Onsager's bound for Cs¹⁸⁺

In atomic units and in the continuum, 37 electrons around a fixed charge 55 have H = Σ (pᵢ²/2 − 55/rᵢ) + Σ 1/rᵢⱼ, with 666 pairs. Bound the lowest energy E.

Final and intermediate bounds are rounded outwards (lower ones down, upper ones up), with their coefficients rounded in the safe direction. Gaps and percentages come from the printed numbers.

1. Bare shells. The repulsion is positive and can be dropped. The levels −3025/(2n²), with 2n² places each, fill as 2, 8, 18, 9, so E ≥ −(3025/2)·(2 + 8/4 + 18/9 + 9/16) = −317625/32 ≥ −9926.

2. Screened shells. Let v = δ/(e^(δr) − 1). Lowering the centrifugal 1/r² to v² + δv makes −55v solvable (Eckart), with levels −(55/n − nδ/2)²/2 for all ℓ < n. Once n²δ ≥ 110 a level counts as 0, which is higher. Their filled sum is at least
S = −(55 − δ/2)² − 4(55/2 − δ)² − 9(55/3 − 3δ/2)² = −9075 + 770δ − 49δ²/2, if δ ≥ 55/8, which unbinds n = 4 and leaves 9 of the 37 at zero energy.
A cloud with potential Q(1/r − v) turns p²/2 − 55/r into Q/55 of the screened operator plus 1 − Q/55 of the bare one, and each is filled separately.

3. One kernel for everything. The kernel w = 1/r − v has a positive Fourier transform (Mathieu's inequality), and w(0) = δ/2. So the w-energy of 37 unit charges and a central −Q, self-energies included, isn't negative: Σ 1/rᵢⱼ ≥ QΣ w(rᵢ) − (37 + Q²)δ/4. Here and below, the rows show the best Q from a scan of integers, and a few others.
Q = 18: E ≥ (18/55)S − (37/55)·9926 − (37/4 + 324/4)δ ≥ −9648 + 161.7δ − 8.019δ², at least −8833 for δ = 10.
Q = 24: E ≥ (24/55)S − (31/55)·9926 − (37/4 + 576/4)δ ≥ −9555 + 182.7δ − 10.70δ², at least −8776 for δ = 8.5.
Q = 37: E ≥ (37/55)S − (18/55)·9926 − (37/4 + 1369/4)δ ≥ −9354 + 166.5δ − 16.49δ², at least −8991 for δ = 6.9.

4. Onsager's inequality. The kernel (1 − e^(−μr))/r < 1/r is positive definite, and completing its square about a potential u(r)/r with u(0) = 0 gives Σ 1/rᵢⱼ ≥ Σ u(rᵢ)/rᵢ − ½∫(u′² + u″²/μ²)dr − 37μ/2. For u = Q(1 − rv) the integral term is Q²(δ + δ³/(5μ²))(15 − π²)/36, and (15 − π²)/36 < 1/7. The best μ/δ is near (4Q²/1295)^(1/3).
Q = 18, μ = δ: E ≥ (18/55)S − (37/55)·9926 − (324/7 + 324/(35·1²) + 37·1/2)δ ≥ −9648 + 177.9δ − 8.019δ², at least −8662 for δ = 11.
Q = 27, μ = 1.3δ: E ≥ (27/55)S − (28/55)·9926 − (729/7 + 729/(35·1.3²) + 37·1.3/2)δ ≥ −9509 + 237.4δ − 12.03δ², at least −8338 for δ = 9.9.
Q = 37, μ = 1.6δ: E ≥ (37/55)S − (18/55)·9926 − (1369/7 + 1369/(35·1.6²) + 37·1.6/2)δ ≥ −9354 + 277.5δ − 16.49δ², at least −8187 for δ = 8.4.
Q = 41, μ = 1.7δ: E ≥ (41/55)S − (14/55)·9926 − (1681/7 + 1681/(35·1.7²) + 37·1.7/2)δ ≥ −9292 + 285.7δ − 18.27δ², at least −8176 for δ = 7.8.

5. A trial state. For this bound, take the filling 1s² 2p⁶ 2s² 3d¹⁰ 3s² 3p⁶ 4f⁹, which needn't be the atom's own. Average over determinants and drop exchange. By Newton's theorem each pair repels by at most ⟨1/r⟩ of its later member, so each subshell sees a point charge Z* and can be hydrogenic. Within a nodeless one there is a further factor 1 − C(4n, 2n)/16ⁿ, at most 5/8 for 1s, 0.73 for 2p, 0.78 for 3d and 0.81 for 4f. Some combination of hydrogenic 2p and 3p is orthogonal to the 2p already chosen, and serves as 3p with energy at most −Z*²/18; likewise for 2s and 3s.
1s²: Z* = 55 − 5/16 = 54.6875, energy −2·54.6875²/2 ≤ −2990
2p⁶: Z* = 55 − 2 − 2.5·0.73 = 51.175, energy −6·51.175²/8 ≤ −1964
2s²: Z* = 55 − 8 − 0.5 = 46.5, energy −2·46.5²/8 ≤ −540
3d¹⁰: Z* = 55 − 10 − 4.5·0.78 = 41.49, energy −10·41.49²/18 ≤ −956
3s²: Z* = 55 − 20 − 0.5 = 34.5, energy −2·34.5²/18 ≤ −132
3p⁶: Z* = 55 − 22 − 2.5 = 30.5, energy −6·30.5²/18 ≤ −310
4f⁹: Z* = 55 − 28 − 4·0.81 = 23.76, energy −9·23.76²/32 ≤ −158
The sum gives E ≤ −7050.

Result: −8176 ≤ E ≤ −7050. Relative to the trial state's total binding, 7050, the gaps are 40.8% (no repulsion), 24.5% (Onsager, one kernel) and 16.0% (Onsager). Screening with Q = 41 closes 60.8% of the first gap.

Uncertified slack: at Q = 41 and δ = 7.8 the true one-particle levels are 1s² −1358.3, 2s² −240.8, 2p⁶ −237.1, 3s² −57.9, 3p⁶ −54.9, 3d¹⁰ −48.4, 4s² −16.9, 4p⁶ −15.3, 4d¹ −12.1. They sum to about −5688, against (41/55)S − (14/55)·9926 ≈ −5926, so step 2 loses 238. A numerical mean field with exchange gives −7427, which is 377 below the trial bound. That leaves 511 of the gap 1126 to Onsager's step and that estimate's own error.

Second case. Onsager's bound for Hf³⁵⁺. 37 electrons around a fixed charge 72 have H = Σ (pᵢ²/2 − 72/rᵢ) + Σ 1/rᵢⱼ, with 666 pairs.

1. Bare shells. The levels −2592/n², with 2n² places each, fill as 2, 8, 18, 9, so E ≥ −2592·(2 + 8/4 + 18/9 + 9/16) = −17010.

2. Screened shells. Their filled sum is at least
S = −(72 − δ/2)² − 4(36 − δ)² − 9(24 − 3δ/2)² = −15552 + 1008δ − 49δ²/2, if δ ≥ 9, which unbinds n = 4 and leaves 9 of the 37 at zero energy.

3. Onsager's inequality. The kernel (1 − e^(−μr))/r < 1/r is positive definite, and completing its square about a potential u(r)/r with u(0) = 0 gives Σ 1/rᵢⱼ ≥ Σ u(rᵢ)/rᵢ − ½∫(u′² + u″²/μ²)dr − 37μ/2. The best μ/δ is near (4Q²/1295)^(1/3).
Q = 18, μ = δ: E ≥ (1/4)S − (3/4)·17010 − (324/7 + 324/(35·1²) + 37·1/2)δ ≥ −16646 + 177.9δ − 6.125δ², at least −15356 for δ = 15.
Q = 27, μ = 1.3δ: E ≥ (3/8)S − (5/8)·17010 − (729/7 + 729/(35·1.3²) + 37·1.3/2)δ ≥ −16464 + 237.4δ − 9.188δ², at least −14931 for δ = 13.
Q = 37, μ = 1.6δ: E ≥ (37/72)S − (35/72)·17010 − (1369/7 + 1369/(35·1.6²) + 37·1.6/2)δ ≥ −16261 + 277.5δ − 12.60δ², at least −14734 for δ = 11.
Q = 41, μ = 1.7δ: E ≥ (41/72)S − (31/72)·17010 − (1681/7 + 1681/(35·1.7²) + 37·1.7/2)δ ≥ −16180 + 285.7δ − 13.96δ², at least −14719 for δ = 10.

4. A trial state.
1s²: Z* = 72 − 5/16 = 71.6875, energy −2·71.6875²/2 ≤ −5139
2p⁶: Z* = 72 − 2 − 2.5·0.73 = 68.175, energy −6·68.175²/8 ≤ −3485
2s²: Z* = 72 − 8 − 0.5 = 63.5, energy −2·63.5²/8 ≤ −1008
3d¹⁰: Z* = 72 − 10 − 4.5·0.78 = 58.49, energy −10·58.49²/18 ≤ −1900
3s²: Z* = 72 − 20 − 0.5 = 51.5, energy −2·51.5²/18 ≤ −294
3p⁶: Z* = 72 − 22 − 2.5 = 47.5, energy −6·47.5²/18 ≤ −752
4f⁹: Z* = 72 − 28 − 4·0.81 = 40.76, energy −9·40.76²/32 ≤ −467
The sum gives E ≤ −13045.

Result: −14719 ≤ E ≤ −13045. Relative to the trial state's total binding, 13045, the gaps are 30.4% (no repulsion) and 12.8% (Onsager). Screening with Q = 41 closes 57.8% of the first gap.

Uncertified slack: at Q = 41 and δ = 10 the true one-particle levels are 1s² −2394.1, 2s² −471.3, 2p⁶ −466.7, 3s² −144.7, 3p⁶ −140.8, 3d¹⁰ −132.6, 4s² −57.6, 4p⁶ −55.1, 4d¹ −50.0. They sum to about −11487, against (41/72)S − (31/72)·17010 ≈ −11835, so step 2 loses 348. A numerical mean field with exchange gives −13625, which is 580 below the trial bound. That leaves 746 of the gap 1674 to Onsager's step and that estimate's own error.

Rescaling step 1 shows that a state with kinetic energy T has a nuclear attraction of at most 2√(17010T). In the state of energy E, T = −E ≥ 13045 by the virial theorem, and the repulsion is the attraction less 2T. That falls with T here, so ⟨Σ 1/rᵢⱼ⟩ ≤ 2√(17010·13045) − 2·13045 ≤ 3710.